Barta's bound for the XXZ model on an 8-site fragment of the simple cubic lattice

For 8 spins 1/2, H = Σ (SᵢˣSⱼˣ + SᵢʸSⱼʸ + 0.5 SᵢᶻSⱼᶻ) over 10 bonds: 1–2, 1–4, 1–6, 2–3, 2–5, 2–7, 4–5, 5–8, 6–7, 7–8. Bound the lowest energy E with total Sᶻ = 0, and the step from E to the lowest energy with Sᶻ = 1.

Bounds are rounded outwards (lower ones down, upper ones up) unless marked “about”, and the stars' minima are rounded down. Errors and the step's range come from the printed bounds.

Rotating the sublattice {1,3,5,7} by π about z (Marshall) makes every exchange element −1/2, so E ≥ min Hψ/ψ for any ψ > 0 on the 70 configurations with 4 spins down. If a counts antiparallel bonds, ψ = 1 has Hψ/ψ = 1.25 − 0.75a. As a is at most 10 and averages 10×2×4×4/(8×7) = 40/7, −6.25 ≤ E ≤ −3.035.

Take ψ = tᵃ with t = 1.2. Exchanging an antiparallel bond's spins adds −½t^(the change in a) to the diagonal energy. The worst configuration at each a:
a | configurations | down spins of the worst | Hψ/ψ
10 | 2 | {1,3,5,7} | −1.25 − ½(7t⁻³ + 3t⁻⁵) ≥ −3.879
7 | 20 | {1,2,5,7} | −0.5 − ½(t³ + 6t⁻¹) ≥ −3.864
6 | 18 | {1,2,5,6} | −0.25 − ½(5t + t⁻¹) ≥ −3.667
5 | 12 | {1,2,3,5} | −½(t⁵ + 2t + 2t⁻¹) ≥ −3.278
4 | 18 | {1,2,4,5} | 0.25 − ½(3t³ + t) ≥ −2.942
So E ≥ −3.879. Raising t worsens the row a = 7, and lowering it a = 10. Numerically, those values of a hold 42% and 19% of the true state's weight.

For comparison, a star of d bonds with Sᶻ = m has its lowest level at −Δ/4 − ½√((d+1)²/4 + (Δ² − 1)m²) if |m| ≤ (d − 1)/2, where Δ = 0.5 is the zz coupling. Its polarized states, at Δd/4, lie higher. H is the sum of the stars of 2 and 4 bonds around {2,4,6,8}, with the minima −0.125 − ½√(1.5² − 0.75×0.5²) and −0.125 − ½√(2.5² − 0.75×0.5²), so E ≥ −3×0.844 − 1.357 = −3.889.

The eigenvector certifies −3.47657 ≤ E ≤ −3.47656. Barta's and Rayleigh's bounds, each optimized, with parameters counted after symmetry and errors relative to that upper end:
  tᵃ (1 parameter): −3.865 (11%) and −3.425 (1.5%)
  a factor per bond (3 parameters): −3.603 (3.6%) and −3.462 (0.42%)
  + pairs at distance 2 (5 parameters): −3.520 (1.2%) and −3.4729 (0.11%)
  + all pairs (5 parameters): −3.520 (1.2%) and −3.4729 (0.11%)
Rayleigh's best t is about 1.278, and at its unrounded value Barta's bound is about −3.89.

With 3 spins down, such functions give [−3.345, −3.2147]. So by them alone the step lies between −3.345 + 3.4729 = 0.1279 and −3.2147 + 3.52 = 0.3053. That sector's eigenvector certifies [−3.22172, −3.22171], and the two eigenvectors narrow the difference to [0.25484, 0.25486].